Bazley against Temple for masses 2, 1 and 10 and charges −3/4, −1 and 3

In the 3D continuum (ħ = 1), three particles with masses 2, 1 and 10 and charges −3/4, −1 and 3 have
H = p₁²/4 + p₂²/2 + p₃²/20 + 3/(4r₁₂) − 9/(4r₁₃) − 3/r₂₃.
E is the bottom of the spectrum at zero total momentum.

Final and intermediate bounds are rounded outwards (lower ones down, upper ones up), with the masses around a fixed centre rounded up. Gaps come from the printed bounds.

1. Bazley's projection. Since p₃² = (p₁ + p₂)² = p₁²/3 − p₂²/2 + (3/2)((2/3)p₁ + p₂)², the kinetic energy is at least that of masses 15/8 and 1.06 around a fixed centre. Without 3/(4r₁₂) the ground state is exp(−135r₁₃/32 − 3.18r₂₃), at −1215/256 − 4.77 = −9.51609375, and the next level is 3645/1024 higher. That alone gives E ≥ −9.517. The bare ground state has ⟨r₁₂⟩ = 3/(135/16) + 3/6.36 − (3·(135/32)² + 7·(135/32)·3.18 + 3·3.18²)/(2·7.39875³) ≤ 0.6080, so by Cauchy–Schwarz 3/(4r₁₂) is at least (3/4)/0.6080 times its projector. That lifts this one state and leaves the next level where it is.
E ≥ −9.51609375 + min((3/4)/0.6080, 3645/1024) ≥ −8.283. It also shows that H's second level is at least −5.957.

2. Unscreened exponents. For ψ = exp(−3.75r₁₃ − 2.73r₂₃),
Hψ/ψ = −8.317845 + 0.003/r₂₃ + 3/(4r₁₂) − 1.02375·cos θ, with θ the angle at 3.
1/r₁₃ has mean and standard deviation 3.75, and 1/r₂₃ has 2.73; cos θ has mean 0 and variance 1/3. These are independent. Particle 2's cloud has the potential 1/r − (2.73 + 1/r)e^(−5.46r), and ⟨1/r₁₂²⟩ = ∫k dk/((1 + k²/56.25)(1 + k²/29.8116))².
⟨1/r₁₂⟩ = 3.75·2.73·(3.75² + 3·3.75·2.73 + 2.73²)/6.48³ ≈ 1.96504
⟨1/r₁₂²⟩ = 2·10.2375²·21.5154/6.6096² − 8·10.2375⁴·ln(3.75/2.73)/6.6096³ ≈ 6.62280, so Var(1/r₁₂) ≈ 2.7614
⟨1/(r₁₂r₁₃)⟩ = 3.75²·2.73·9.21/6.48² ≈ 8.42044, so their covariance is about 1.0515
⟨1/(r₁₂r₂₃)⟩ = 2.73²·3.75·10.23/6.48² ≈ 6.80898, so their covariance is about 1.4444
⟨cos θ/r₁₂⟩ = 10.2375²/6.48³ ≈ 0.38518
H's mean is −8.317845 + 0.003·2.73 + (3/4)·1.96504, between −6.836 and −6.835, so E ≤ −6.835. Its variance, about (0.003·2.73)² + 1.02375²/3 + (9/16)·2.7614 + 0.0045·1.4444 − 1.535625·0.38518, is at most 1.318.
Temple's inequality, mean − variance/(second level − mean), gives E ≥ −6.836 − 1.318/(6.835 − 5.957) ≥ −8.338.

3. Screened exponents. For ψ = exp(−3.5r₁₃ − 2.4r₂₃),
Hψ/ψ = −6.843 − 0.15/r₁₃ − 0.36/r₂₃ + 3/(4r₁₂) − 0.84·cos θ.
1/r₁₃ has mean and standard deviation 3.5, and 1/r₂₃ has 2.4.
⟨1/r₁₂⟩ = 3.5·2.4·(3.5² + 3·3.5·2.4 + 2.4²)/5.9³ ≈ 1.76729
⟨1/r₁₂²⟩ = 2·8.4²·18.01/6.49² − 8·8.4⁴·ln(3.5/2.4)/6.49³ ≈ 5.36758, so Var(1/r₁₂) ≈ 2.2443
⟨1/(r₁₂r₁₃)⟩ = 3.5²·2.4·8.3/5.9² ≈ 7.01005, so their covariance is about 0.82454
⟨1/(r₁₂r₂₃)⟩ = 2.4²·3.5·9.4/5.9² ≈ 5.44395, so their covariance is about 1.2025
⟨cos θ/r₁₂⟩ = 8.4²/5.9³ ≈ 0.34356
H's mean is −6.843 − 0.15·3.5 − 0.36·2.4 + (3/4)·1.76729, between −6.907 and −6.906, so E ≤ −6.906. Its variance, about (0.15·3.5)² + (0.36·2.4)² + 0.84²/3 + (9/16)·2.2443 − 0.225·0.82454 − 0.54·1.2025 − 1.26·0.34356, is at most 1.252.
Temple's inequality gives E ≥ −6.907 − 1.252/(6.906 − 5.957) ≥ −8.227.

4. Retuned exponents, aimed at Temple's bound. For ψ = exp(−3.64r₁₃ − 2.55r₂₃),
Hψ/ψ = −7.551255 − 0.066/r₁₃ − 0.195/r₂₃ + 3/(4r₁₂) − 0.9282·cos θ.
1/r₁₃ has mean and standard deviation 3.64, and 1/r₂₃ has 2.55.
⟨1/r₁₂⟩ = 3.64·2.55·(3.64² + 3·3.64·2.55 + 2.55²)/6.19³ ≈ 1.86277
⟨1/r₁₂²⟩ = 2·9.282²·19.7521/6.7471² − 8·9.282⁴·ln(3.64/2.55)/6.7471³ ≈ 5.95877, so Var(1/r₁₂) ≈ 2.4889
⟨1/(r₁₂r₁₃)⟩ = 3.64²·2.55·8.74/6.19² ≈ 7.70678, so their covariance is about 0.92630
⟨1/(r₁₂r₂₃)⟩ = 2.55²·3.64·9.83/6.19² ≈ 6.07231, so their covariance is about 1.3222
⟨cos θ/r₁₂⟩ = 9.282²/6.19³ ≈ 0.36325
H's mean is −7.551255 − 0.066·3.64 − 0.195·2.55 + (3/4)·1.86277, between −6.892 and −6.891, so E ≤ −6.891. Its variance, about (0.066·3.64)² + (0.195·2.55)² + 0.9282²/3 + (9/16)·2.4889 − 0.099·0.92630 − 0.2925·1.3222 − 1.3923·0.36325, is at most 1.008.
Temple's inequality gives E ≥ −6.892 − 1.008/(6.891 − 5.957) ≥ −7.972.

Result: −7.972 ≤ E ≤ −6.906. Relative to the trial state's total binding, 6.906, the gaps are 37.8% (no repulsion), 19.9% (Bazley), 20.7% (Temple, unscreened exponents), 19.1% (Temple, screened exponents) and 15.4% (Temple, retuned exponents). A large basis gives −6.933 (uncertified), 1.039 above the lower bound and 0.027 below the upper. By Eckart's inequality, the ground state's weight in exp(−3.5r₁₃ − 2.4r₂₃) is at least (6.906 − 5.957)/(7.972 − 5.957) ≥ 0.47.

Second case. Three particles with masses 2, 1 and 10 and charges −1, −1 and 4 have
H = p₁²/4 + p₂²/2 + p₃²/20 + 1/r₁₂ − 4/r₁₃ − 4/r₂₃.

1. Bazley's projection. Since p₃² = (p₁ + p₂)² = 0.46p₁² − 23p₂²/27 + (50/27)(0.54p₁ + p₂)², the kinetic energy is at least that of masses 1.84 and 1.10 around a fixed centre. Without 1/r₁₂ the ground state is exp(−7.36r₁₃ − 4.4r₂₃), at −14.72 − 8.8 = −23.52, and the next level is 6.6 higher. That alone gives E ≥ −23.52. The bare ground state has ⟨r₁₂⟩ = 3/14.72 + 3/8.8 − (3·7.36² + 7·7.36·4.4 + 3·4.4²)/(2·11.76³) ≤ 0.4073, so by Cauchy–Schwarz 1/r₁₂ is at least 1/0.4073 times its projector.
E ≥ −23.52 + min(1/0.4073, 6.6) ≥ −21.065. It also shows that H's second level is at least −16.92.

2. Unscreened exponents. For ψ = exp(−6.67r₁₃ − 3.64r₂₃),
Hψ/ψ = −20.63395 + 0.002/r₁₃ + 0.004/r₂₃ + 1/r₁₂ − 2.42788·cos θ, with θ the angle at 3.
1/r₁₃ has mean and standard deviation 6.67, and 1/r₂₃ has 3.64; cos θ has mean 0 and variance 1/3. These are independent. Particle 2's cloud has the potential 1/r − (3.64 + 1/r)e^(−7.28r), and ⟨1/r₁₂²⟩ = ∫k dk/((1 + k²/177.9556)(1 + k²/52.9984))².
⟨1/r₁₂⟩ = 6.67·3.64·(6.67² + 3·6.67·3.64 + 3.64²)/10.31³ ≈ 2.89275
⟨1/r₁₂²⟩ = 2·24.2788²·57.7385/31.2393² − 8·24.2788⁴·ln(6.67/3.64)/31.2393³ ≈ 14.5292, so Var(1/r₁₂) ≈ 6.1612
⟨1/(r₁₂r₁₃)⟩ = 6.67²·3.64·13.95/10.31² ≈ 21.2525, so their covariance is about 1.9579
⟨1/(r₁₂r₂₃)⟩ = 3.64²·6.67·16.98/10.31² ≈ 14.1172, so their covariance is about 3.5876
⟨cos θ/r₁₂⟩ = 24.2788²/10.31³ ≈ 0.53787
H's mean is −20.63395 + 0.002·6.67 + 0.004·3.64 + 2.89275, between −17.714 and −17.713, so E ≤ −17.713. Its variance, about (0.002·6.67)² + (0.004·3.64)² + 2.42788²/3 + 6.1612 + 0.004·1.9579 + 0.008·3.5876 − 4.85576·0.53787, is at most 5.552.
Temple's inequality, mean − variance/(second level − mean), gives E ≥ −17.714 − 5.552/(17.713 − 16.92) ≥ −24.716.

3. Screened exponents. For ψ = exp(−6.5r₁₃ − 3r₂₃),
Hψ/ψ = −17.625 − 0.1/r₁₃ − 0.7/r₂₃ + 1/r₁₂ − 1.95·cos θ.
1/r₁₃ has mean and standard deviation 6.5, and 1/r₂₃ has 3.
⟨1/r₁₂⟩ = 6.5·3·(6.5² + 3·6.5·3 + 3²)/9.5³ ≈ 2.49614
⟨1/r₁₂²⟩ = 2·19.5²·51.25/33.25² − 8·19.5⁴·ln(6.5/3)/33.25³ ≈ 10.9243, so Var(1/r₁₂) ≈ 4.6936
⟨1/(r₁₂r₁₃)⟩ = 6.5²·3·12.5/9.5² ≈ 17.5554, so their covariance is about 1.3305
⟨1/(r₁₂r₂₃)⟩ = 3²·6.5·16/9.5² ≈ 10.3712, so their covariance is about 2.8828
⟨cos θ/r₁₂⟩ = 19.5²/9.5³ ≈ 0.44350
H's mean is −17.625 − 0.1·6.5 − 0.7·3 + 2.49614, between −17.879 and −17.878, so E ≤ −17.878. Its variance, about (0.1·6.5)² + (0.7·3)² + 1.95²/3 + 4.6936 − 0.2·1.3305 − 1.4·2.8828 − 3.9·0.44350, is at most 4.762.
Temple's inequality gives E ≥ −17.879 − 4.762/(17.878 − 16.92) ≥ −22.850.

4. Retuned exponents, aimed at Temple's bound. For ψ = exp(−6.6r₁₃ − 3.26r₂₃),
Hψ/ψ = −18.91318 − 0.04/r₁₃ − 0.414/r₂₃ + 1/r₁₂ − 2.1516·cos θ.
1/r₁₃ has mean and standard deviation 6.6, and 1/r₂₃ has 3.26.
⟨1/r₁₂⟩ = 6.6·3.26·(6.6² + 3·6.6·3.26 + 3.26²)/9.86³ ≈ 2.66509
⟨1/r₁₂²⟩ = 2·21.516²·54.1876/32.9324² − 8·21.516⁴·ln(6.6/3.26)/32.9324³ ≈ 12.4017, so Var(1/r₁₂) ≈ 5.2990
⟨1/(r₁₂r₁₃)⟩ = 6.6²·3.26·13.12/9.86² ≈ 19.1640, so their covariance is about 1.5744
⟨1/(r₁₂r₂₃)⟩ = 3.26²·6.6·16.46/9.86² ≈ 11.8756, so their covariance is about 3.1874
⟨cos θ/r₁₂⟩ = 21.516²/9.86³ ≈ 0.48294
H's mean is −18.91318 − 0.04·6.6 − 0.414·3.26 + 2.66509, between −17.862 and −17.861, so E ≤ −17.861. Its variance, about (0.04·6.6)² + (0.414·3.26)² + 2.1516²/3 + 5.2990 − 0.08·1.5744 − 0.828·3.1874 − 4.3032·0.48294, is at most 3.891.
Temple's inequality gives E ≥ −17.862 − 3.891/(17.861 − 16.92) ≥ −21.997.

Result: −21.065 ≤ E ≤ −17.878. Relative to the trial state's total binding, 17.878, the gaps are 31.6% (no repulsion), 17.8% (Bazley), 38.2% (Temple, unscreened exponents), 27.8% (Temple, screened exponents) and 23.0% (Temple, retuned exponents). A large basis gives −17.923 (uncertified). By Eckart's inequality, the ground state's weight in exp(−6.5r₁₃ − 3r₂₃) is at least (17.878 − 16.92)/(21.065 − 16.92) ≥ 0.23.